Hydrogen in a spherical cavity with a Neumann wall: local-energy bounds

In atomic units, H = −½∇² − 1/r acts in the 3D continuum region r < 1, with ∂ψ/∂r = 0 at r = 1. Bound E, the lowest level with ℓ = 0, from both sides. Levels are counted within that sector.

Bounds are rounded outwards (lower ones down, upper ones up). Gaps come from the printed numbers.

Put r = x and write the radial function as f(x). On 0 < x < 1,
  Hf = [−x f″ − 2f′ − 2f]/(2x).
The boundary condition is f′(1) = 0. If f > 0 inside, E lies between the extremes of the local energy e = Hf/f (Barta). For e to stay finite, f needs f′(0) = −f(0) (the cusp).

For f = a₀ + a₁x + a₂x² that means a₀ + a₁ = 0 and a₁ + 2a₂ = 0, so f = 2 − 2x + x². Then e = (−1 − x)/(2 − 2x + x²), which is least at x = 1 and greatest at x = 0, so −2 ≤ E ≤ −0.5.

Degree 4 allows:
  f = 12 − 12x + 10x² − 4x³ + x⁴,
  f′ = −12 + 20x − 12x² + 4x³,
  f″ = 20 − 24x + 12x²,
  2x·Hf = −36x + 28x² − 12x³ − 2x⁴,
  e = (−18 + 14x − 6x² − x³)/(12 − 12x + 10x² − 4x³ + x⁴).
Expand both polynomials in x^j(1 − x)^(4 − j):
j | numerator | denominator | ratio
0 | −18 | 12 | −1.500
1 | −58 | 36 | −1.611
2 | −72 | 46 | −1.565
3 | −43 | 28 | −1.536
4 | −11 | 7 | −1.571
The denominators are positive, so f has no other zero and e is a weighted mean of the ratios. Rows 1 and 0, rounded outwards, prove −1.612 ≤ E ≤ −1.500. Subdivision sharpens that to −1.572 ≤ E ≤ −1.500, with e least at x = 1.

Degree 7 does better:
  f = 1608 − 1608x + 1373x² − 647x³ + 277x⁴ − 81x⁵ + 19x⁶ − 2x⁷,
  f′ = −1608 + 2746x − 1941x² + 1108x³ − 405x⁴ + 114x⁵ − 14x⁶,
  f″ = 2746 − 3882x + 3324x² − 1620x³ + 570x⁴ − 84x⁵,
  2x·Hf = −5022x + 5018x² − 4246x³ + 1876x⁴ − 636x⁵ + 74x⁶ + 4x⁷,
  e = (−2511 + 2509x − 2123x² + 938x³ − 318x⁴ + 37x⁵ + 2x⁶)/(1608 − 1608x + 1373x² − 647x³ + 277x⁴ − 81x⁵ + 19x⁶ − 2x⁷).
Expand both polynomials in x^j(1 − x)^(7 − j):
j | numerator | denominator | ratio
0 | −2511 | 1608 | −1.561567
1 | −15068 | 9648 | −1.561774
2 | −39800 | 25493 | −1.561213
3 | −59927 | 38378 | −1.561494
4 | −55501 | 35539 | −1.561693
5 | −31615 | 20246 | −1.561543
6 | −10264 | 6573 | −1.561540
7 | −1466 | 939 | −1.561235
Rows 1 and 2, rounded outwards, prove −1.561775 ≤ E ≤ −1.561212. Subdivision sharpens that to −1.561607 ≤ E ≤ −1.561235, with e least near x = 0.07.

The next level in the sector is Δ ≈ 8.72 higher. Polynomials fitted to flatten e about a numerical solution's energy, checked exactly, give:
degree | lower | upper | gap/Δ | seconds
4 | −1.579 | −1.543 | 0.0041 | 0.006
6 | −1.56159 | −1.56133 | 3.0e-5 | 0.01
8 | −1.56146266 | −1.56146170 | 1.1e-7 | 0.01

At E ≈ −1.5615 the eigenfunction's series begins 1 − x + 0.854x² − 0.403x³ + 0.174x⁴ − 0.0535x⁵, and f/1608 begins 1 − x + 0.854x² − 0.402x³ + 0.172x⁴ − 0.0504x⁵. The printed f of degree 7 has ⟨r⟩ ≈ 0.7182, against 0.7182 for the eigenfunction (both uncertified). Its bounds are 4.3e-5 Δ apart, while its mean energy agrees with E to 1e-8 Δ.

Local-energy bounds on the lowest level at four values of ℓ:
ℓ | lower | upper
0 | −1.5615 | −1.5614
1 | 0.8441 | 0.8442
2 | 4.3414 | 4.3415
3 | 8.9876 | 8.9877
So E lies below every level of ℓ = 1, 2 and 3.